Lower bounds from smaller clusters, for K⁺ K⁺ p̄ π⁻

Four point charges move in continuous three-dimensional space, with H = Σ pᵢ²/2mᵢ + Σᵢ<ⱼ qᵢqⱼ/rᵢⱼ and ħ = 1. Particles 1 to 4 are p̄, K⁺, K⁺, π⁻, with charges −1, +1, +1, −1 and masses 8.88, 4.672, 4.672, 1.321 in muon masses, so that energies are in muonic hartree. Only Coulomb forces act, and nothing decays. E is the bottom of the spectrum, at zero total momentum, with identical particles symmetric in space. Labels such as 12 name groups of particles. Bound E by splitting H.

Bounds are rounded outwards (lower ones down, upper ones up). Gaps, and percentages of them, come from the printed numbers.

If H is split into pieces, E is at least the sum of their ground energies. An attraction −g/r with kinetic energy νk²/2, where the momentum k is conjugate to the separation, has the ground energy −g²/(2ν). An isolated pair has ν = 1/mᵢ + 1/mⱼ:
attracting pairs | g | ν | energy alone
12, 13 | 1 | 1/8.88 + 1/4.672 | −1.531
24, 34 | 1 | 1/4.672 + 1/1.321 | −0.5149

Drop the repulsions (14, 23) and divide each particle's kinetic energy equally among its attractions. Rounded down, the pairs get ν₁₂ = ν₁₃ = 0.1633; ν₂₄ = ν₃₄ = 0.4855, so E ≥ −½[2 × 1/0.1633 + 2 × 1/0.4855] ≥ −8.1835. Better, particle 1 gives 0.5 to 12 and 0.5 to 13; 2 gives all to 12; 3 gives all to 13; 4 gives 0.5 to 24 and 0.5 to 34. Then ν₁₂ = ν₁₃ = 0.2703; ν₂₄ = ν₃₄ = 0.3785, and E ≥ −½[2 × 1/0.2703 + 2 × 1/0.3785] ≥ −6.3417.

At zero total momentum p₁ can be eliminated, and any combination Σcₙpₙ with cⱼ − cᵢ = 1 (and c₁ = 0) is conjugate to the separation of i and j. A semidefinite program picks
k₁₂ = p₂ + 0.211p₃ + 0.439p₄, ν₁₂ = 0.295
k₁₃ = 0.211p₂ + p₃ + 0.439p₄, ν₁₃ = 0.295
k₂₄ = −0.166p₂ + 0.068p₃ + 0.834p₄, ν₂₄ = 0.543
k₃₄ = 0.068p₂ − 0.166p₃ + 0.834p₄, ν₃₄ = 0.543
To three decimals, Σνk² is 0.326p₂² + 0.326p₃² + 0.869p₄² + 0.224p₂·p₃ + 0.225p₂·p₄ + 0.225p₃·p₄, and twice the kinetic energy is 0.327p₂² + 0.327p₃² + 0.87p₄² + 0.225p₂·p₃ + 0.225p₂·p₄ + 0.225p₃·p₄. Unrounded, the latter minus the former is positive semidefinite. So E ≥ −½[2 × 1/0.295 + 2 × 1/0.543] ≥ −5.2315.

A triple can also keep part of a repulsion. Each takes a positive part of the kinetic form, which fixes its three ν (rounded here, with their shares of the isolated values; the rest of each is spent in triples that lack that pair). Its energy is at least inf (hφ)/φ for its Hamiltonian h and any φ > 0 (Barta). Here log φ is a polynomial of 255 terms in compactified distances, and Bernstein expansions verify the infimum. With optimized shares:
123: potential −0.68/r₁₂ − 0.68/r₁₃ + 0.75/r₂₃, with ν₁₂ = 0.2020 (62%), ν₁₃ = 0.2020 (62%), ν₂₃ = 0.1254 (29%). Its pair 12 alone would have −1.145, and the triple is above −1.15753.
124 (and likewise 134): potential −0.32/r₁₂ − 0.59/r₂₄ + 0.5/r₁₄, with ν₁₂ = 0.1223 (37%), ν₂₄ = 0.3740 (39%), ν₁₄ = 0.1084 (12%). Its pair 24 alone would have −0.4654, and the triple is above −0.46914.
234: potential −0.41/r₂₄ − 0.41/r₃₄ + 0.25/r₂₃, with ν₂₄ = 0.4840 (50%), ν₃₄ = 0.4840 (50%), ν₂₃ = 0.0011 (0.26%). Its pair 24 alone would have −0.1737, and the triple is above −0.29213.
So E ≥ −1.15753 − 2 × 0.46914 − 0.29213 ≥ −2.3880.

Alternatively, keep all six forces. At each distance R of its nuclei, a hydrogen molecule's electrons lie above the clamped curve W(R), which includes 1/R and is bounded below separately. Let −ε(s) be the resulting lower bound on the nuclear motion sk²/2 + W, so that ε(0) = 1.1746. Reversing all charges, let 2 and 3 play the molecule's electrons, with an inverse mass of at least a = 0.214, and keep only the relative motion of 1 and 4, whose inverse masses, rounded down, add up to ν = 0.8696. Scaling gives s = ν/a ≥ 4, and E ≥ −ε/a = −1.0118/0.214 ≥ −4.7281. Better, give a share θ of the whole potential to this molecule, with a = 0.2117, and the rest to a second, of opposite charges, in which 1 and 4 play the electrons, with inverse mass b = 0.1126. What is left lets the nuclei vibrate with s = (0.8696 − 2b)/a ≥ 3 and (0.428 − 2a)/b ≥ 0.04. So E ≥ −1.0118θ²/a − 1.1181(1 − θ)²/b, whose maximum, near θ = 0.675, is at least −3.2265. The value ε = 1.0118 isn't set by the well, but is all that is proved about W beyond R = 170.

From above, 200 correlated Gaussians give E ≤ −2.1207, in ball arithmetic. Relative to that energy:
pieces | E ≥ | gap | seconds
pairs, equal shares | −8.1835 | 286% | –
pairs, tuned shares | −6.3417 | 199% | –
pairs, mixed momenta | −5.2315 | 147% | 0.04
triples | −2.3880 | 13% | 86
one hydrogen molecule | −4.7281 | 123% | –
two hydrogen molecules | −3.2265 | 52% | –
Thus −2.3880 ≤ E ≤ −2.1207, from the row for triples. Triples close 91% of the gap that pairs leave.

The rest is uncertified. The triples' own trial energies add up to −2.3653, so up to about 8.5% of their gap comes from bounding them, and the rest from the splitting. With the repulsions dropped, the best triples would give about −5.11. In the Gaussian state the repulsion is 0.747 (14) and 0.997 (23), or 56% of the pairs' gap of 3.1108. Each triple's mean in that state exceeds its bound. The last column is the loss, relative to |E|, of the best splitting without that triple and its copies.
triple | mean | excess, over all copies | loss without it
123 | −1.11185 | 0.04568 | 46%
124 (×2) | −0.39666 | 0.14496 | 43%
234 | −0.21561 | 0.07652 | 10%

The relaxations' optimal ⟨1/r⟩, beside the Gaussian state's:
pairs | coupling | pairs' optimum | triples' optimum | Gaussians
12, 13 | −1 | 3.39 | 2.0 | 2.11
14 | +1 | dropped | 0.52 | 0.747
23 | +1 | dropped | 0.68 | 0.997
24, 34 | −1 | 1.84 | 0.93 | 0.885